An exciton in a dielectric quantum well

Both carriers lie in the midplane of a slab of width L = 1, with 3/2 times its surroundings' permittivity, so v = 1/r + 2Σ 0.2ⁿ/√(r² + n²) over n ≥ 1. In excitonic units the relative motion in the continuum plane has H = −½∇² + V, with V = −v. Enclose E, the lowest level with angular momentum m = 0.

Bounds are rounded outwards (lower ones down, upper ones up), and coefficients so as to lower each tangent and raise the parabola. Gaps and percentages come from the printed numbers.

Near 0, v ≈ 1/r + 0.4463, and far out v ≈ 1.5/r − 0.46875/r³. Since V ≥ −1.5/r, the Coulomb level with no nodes, n = 1/2, gives E ≥ −1.5²/(2·0.5²) = −9/2. V is convex in 1/r, so it lies above its tangent at r = 0.25, −0.411 − 1.006/r. Hence E ≥ −0.411 − 1.006²/(2·0.5²) ≥ −2.436. V is concave in r², so it lies below the parabola −2.076 + 0.7721r² that touches at r = 0.9. Its frequency is ω = √1.5442, so E ≤ −2.076 + ω ≤ −0.833.

The positive function ψ = (r + 2.6)^(0.494) exp(−2.19r) has
  Hψ/ψ = V − 2.39805 + 1/r + 1.17686/(r + 2.6) + 0.124982/(r + 2.6)².
Interval arithmetic shows that this exceeds −2.42 everywhere, so by Barta's theorem E does too.
Some values, each from the unrounded v:
r | r·v | V | tangent | parabola | Hψ/ψ
0.01 | 1.00 | −100 | −101 | −2.08 | −2.38
0.05 | 1.02 | −20.4 | −20.5 | −2.07 | −2.38
0.1 | 1.04 | −10.4 | −10.5 | −2.07 | −2.39
0.2 | 1.09 | −5.44 | −5.44 | −2.05 | −2.40
0.4 | 1.17 | −2.92 | −2.93 | −1.95 | −2.41
0.5 | 1.20 | −2.40 | −2.42 | −1.88 | −2.41
0.7 | 1.26 | −1.80 | −1.85 | −1.70 | −2.40
1 | 1.32 | −1.32 | −1.42 | −1.30 | −2.39
2 | 1.42 | −0.712 | −0.914 | 1.01 | −2.35

Temple's E ≥ ⟨H⟩ − variance/(ρ − ⟨H⟩) needs a floor ρ under all but one level of m = 0. The tangent at r = 1.7, with n = 3/2, gives −0.0741 − 1.281²/(2·1.5²) ≥ −0.4388. That is used as ρ. The trial φ = (1 + 0.3r)exp(−2.3r) has Hφ = (−1.91 − 0.7935r)exp(−2.3r) + (V + 1/r)φ, so ⟨H⟩ ≈ 2.074 − 4.473 = −2.399, the first term being kinetic, with variance 1.35e-4. Subtracting 1.35e-4/1.96 gives E ≥ −2.400.

Lehmann's and Ritz's bounds from (1 + (α − 2)r)exp(−αr), with a geometric sequence of α chosen afresh in each row. The moments (uncertified) are Ritz's, and the variance is that of the mixture with the highest Temple bound. Gaps are relative to the binding at the best upper bound.
functions | first α | ratio | ⟨r⟩ | ⟨v⟩ | variance | lower | upper | gap/binding | seconds, given the α
1 | 2.3 | – | 0.487 | 4.47 | 1.3e-4 | −2.399153 | −2.399083 | 2.9e-5 | 0.07
2 | 2.3 | 2 | 0.488 | 4.46 | 2.5e-6 | −2.3990954 | −2.3990943 | 4.6e-7 | 0.03

So −2.3990954 ≤ E ≤ −2.3990943. Half of the variance comes from r < 0.12 with one function, and from r < 1.1 with 2. Relative to the binding energy, the earlier lower bounds fall short of the best upper one by 88% (Coulomb), 1.5% (tangent) and 0.87% (Barta).

Some low levels:
m, level | tangent | parabola | lower | upper
0, 1 | −2.436 | −0.833 | −2.3991 | −2.3990
1, 1 | −0.4388 | −0.263 | −0.4176 | −0.4175
0, 2 | −0.4388 | −0.1229 | −0.3877 | −0.3876
2, 1 | −0.1749 | −0.1229 | −0.1721 | −0.1720
1, 2 | −0.1749 | −0.0698 | −0.1629 | −0.1628
0, 3 | −0.1749 | −0.0447 | −0.1547 | −0.1546
So 2p lies at least 0.0298 below 2s, with which 1/r makes it degenerate. The first two s levels' upper bounds give binding energies in the ratio 6.2, against 9 for 1/r.